Width of the second band of the optical superlattice 5 cos 8x − 10 cos 10x

An atom on the infinite line has H = −d²/dx² + V with V = 5 cos 8x − 10 cos 10x, of period π, in recoil units. Bound the width of band 2, counting the lowest as 1.

Bounds are rounded outwards (lower ones down, upper ones up). Percentages, and bounds on the width for this V, come from the printed numbers.

V is even, so by Floquet theory gap n lies between the levels aₙ and bₙ that grow out of cos nx and sin nx. Band 2 runs from max(a₁, b₁) to min(a₂, b₂), and bounding all four as below shows that these are a₁ and b₂. Subdividing the period proves V ≥ v = −14.3, against −15 from the amplitudes alone.

a₁ is the lowest level among cos x, cos 3x, cos 5x, …, where
V cos x = 2.5 cos 7x − 2.5 cos 9x − 5 cos 11x
V cos 3x = 2.5 cos 5x − 5 cos 7x + 2.5 cos 11x − 5 cos 13x
V cos 5x = 2.5 cos 3x − 5 cos 5x + 2.5 cos 13x − 5 cos 15x
V cos 7x = 2.5 cos x − 5 cos 3x + 2.5 cos 15x − 5 cos 17x
V cos 9x = −2.5 cos x + 2.5 cos 17x − 5 cos 19x
Twice the mean of f(H − E)g, for f and g up to cos 9x, is the matrix

  [1 − E, 0, 0, 2.5, −2.5]
  [0, 9 − E, 2.5, −5, 0]
  [0, 2.5, 20 − E, 0, 0]
  [2.5, −5, 0, 49 − E, 0]
  [−2.5, 0, 0, 0, 81 − E]

At E = 0.79 its pivots in Gaussian elimination (exact in sign) are 0.210, 8.21, 18.4, 15.3 and −7.53. As one is negative, min–max gives a₁ < 0.79. On the omitted waves H − E ≥ q² + v − E, where q ≥ 11 is the wave number. So the Schur complement is at least the matrix minus Σ uuᵀ/(q² + v − E), with u each wave's column of couplings. For the lower bound take E = 0.53:

omitted | u | denominator
cos 11x | (−5, 2.5, 0, 0, 0) | 121 − 14.3 − 0.53 = 106.17
cos 13x | (0, −5, 2.5, 0, 0) | 169 − 14.3 − 0.53 = 154.17
cos 15x | (0, 0, −5, 2.5, 0) | 225 − 14.3 − 0.53 = 210.17
cos 17x | (0, 0, 0, −5, 2.5) | 289 − 14.3 − 0.53 = 274.17
cos 19x | (0, 0, 0, 0, −5) | 361 − 14.3 − 0.53 = 346.17

The entries that change are
(1, 1): 0.47 − 25/106.17 ≈ 0.23453
(1, 2): 0 + 12.5/106.17 ≈ 0.11774
(2, 2): 8.47 − 6.25/106.17 − 25/154.17 ≈ 8.24897
(2, 3): 2.5 + 12.5/154.17 ≈ 2.58108
(3, 3): 19.47 − 6.25/154.17 − 25/210.17 ≈ 19.31051
(3, 4): 0 + 12.5/210.17 ≈ 0.05948
(4, 4): 48.47 − 6.25/210.17 − 25/274.17 ≈ 48.34908
(4, 5): 0 + 12.5/274.17 ≈ 0.04559
(5, 5): 80.47 − 6.25/274.17 − 25/346.17 ≈ 80.37499

The pivots become 0.235, 8.19, 18.5, 16.7 and 7.59. As none is negative, a₁ ≥ 0.53.

b₂ is the lowest level among sin 2x, sin 4x, sin 6x, …, where
V sin 2x = −2.5 sin 6x + 5 sin 8x + 2.5 sin 10x − 5 sin 12x
V sin 4x = −2.5 sin 4x + 5 sin 6x + 2.5 sin 12x − 5 sin 14x
V sin 6x = −2.5 sin 2x + 5 sin 4x + 2.5 sin 14x − 5 sin 16x
V sin 8x = 5 sin 2x + 2.5 sin 16x − 5 sin 18x
V sin 10x = 2.5 sin 2x + 2.5 sin 18x − 5 sin 20x
Up to sin 10x the matrix is

  [4 − E, 0, −2.5, 5, 2.5]
  [0, 13.5 − E, 5, 0, 0]
  [−2.5, 5, 36 − E, 0, 0]
  [5, 0, 0, 64 − E, 0]
  [2.5, 0, 0, 0, 100 − E]

At E = 3.32 its pivots are 0.680, 10.2, 21.0, 7.85 and −5.42. As one is negative, b₂ < 3.32. For the lower bound take E = 3.11:

omitted | u | denominator
sin 12x | (−5, 2.5, 0, 0, 0) | 144 − 14.3 − 3.11 = 126.59
sin 14x | (0, −5, 2.5, 0, 0) | 196 − 14.3 − 3.11 = 178.59
sin 16x | (0, 0, −5, 2.5, 0) | 256 − 14.3 − 3.11 = 238.59
sin 18x | (0, 0, 0, −5, 2.5) | 324 − 14.3 − 3.11 = 306.59
sin 20x | (0, 0, 0, 0, −5) | 400 − 14.3 − 3.11 = 382.59

The entries that change are
(1, 1): 0.89 − 25/126.59 ≈ 0.692512
(1, 2): 0 + 12.5/126.59 ≈ 0.098744
(2, 2): 10.39 − 6.25/126.59 − 25/178.59 ≈ 10.200643
(2, 3): 5 + 12.5/178.59 ≈ 5.069993
(3, 3): 32.89 − 6.25/178.59 − 25/238.59 ≈ 32.750221
(3, 4): 0 + 12.5/238.59 ≈ 0.052391
(4, 4): 60.89 − 6.25/238.59 − 25/306.59 ≈ 60.782262
(4, 5): 0 + 12.5/306.59 ≈ 0.040771
(5, 5): 96.89 − 6.25/306.59 − 25/382.59 ≈ 96.804270

The pivots become 0.693, 10.2, 20.8, 8.24 and 0.286. As none is negative, b₂ ≥ 3.11.

So 2.32 ≤ b₂ − a₁ ≤ 2.79. With other numbers of waves in each sector:

waves | a₁ | b₂ | uncertainty/width | time
1 | [−5.4, 1.1] | [1.6, 4.1] | 351% | 2 ms
2 | [0.45, 1.01] | [2.8, 4.1] | 73% | 2 ms
3 | [0.45, 1.01] | [2.97, 3.79] | 54% | 2 ms
4 | [0.52, 0.87] | [3.09, 3.39] | 25% | 2 ms
5 | [0.53, 0.79] | [3.11, 3.32] | 18% | 2 ms
6 | [0.5671, 0.5683] | [3.1307, 3.1341] | 0.18% | 2 ms
7 | [0.56716, 0.56791] | [3.1308, 3.1331] | 0.12% | 8 ms
8 | [0.56717, 0.56777] | [3.13091, 3.13150] | 0.046% | 6 ms
9 | [0.56720, 0.56732] | [3.13092, 3.13113] | 0.013% | 2 ms
10 | [0.56720, 0.56732] | [3.130931, 3.131008] | 0.0077% | 3 ms
11 | [0.56720432, 0.56720466] | [3.13093404, 3.13093501] | 5.1×10⁻⁵% | 3 ms

The width therefore lies in [2.56372938, 2.56373069], about 85% of the free value 4 − 1.

A band's Wannier function is centred on x = 0 if its two edges have the same parity, and on π/2 otherwise (Kohn, Zak). Certified with up to 24 waves, and rounded outwards:

band | bottom | top | centre
1 | a₀ ≥ −0.742 | b₁ ≤ −0.045 | π/2
2 | a₁ ≥ 0.567 | b₂ ≤ 3.131 | π/2
3 | a₂ ≥ 3.196 | a₃ ≤ 7.660 | 0
4 | b₃ ≥ 7.931 | b₄ ≤ 12.271 | 0

Changing one amplitude:

amplitude of cos 10x | width of band 2
10 | [2.56, 2.57]
0 | [2.94, 2.95]
−5 | [2.77, 2.78]
−10 | [2.56, 2.57]
−20 | [2.06, 2.07]
−30 | [1.51, 1.52]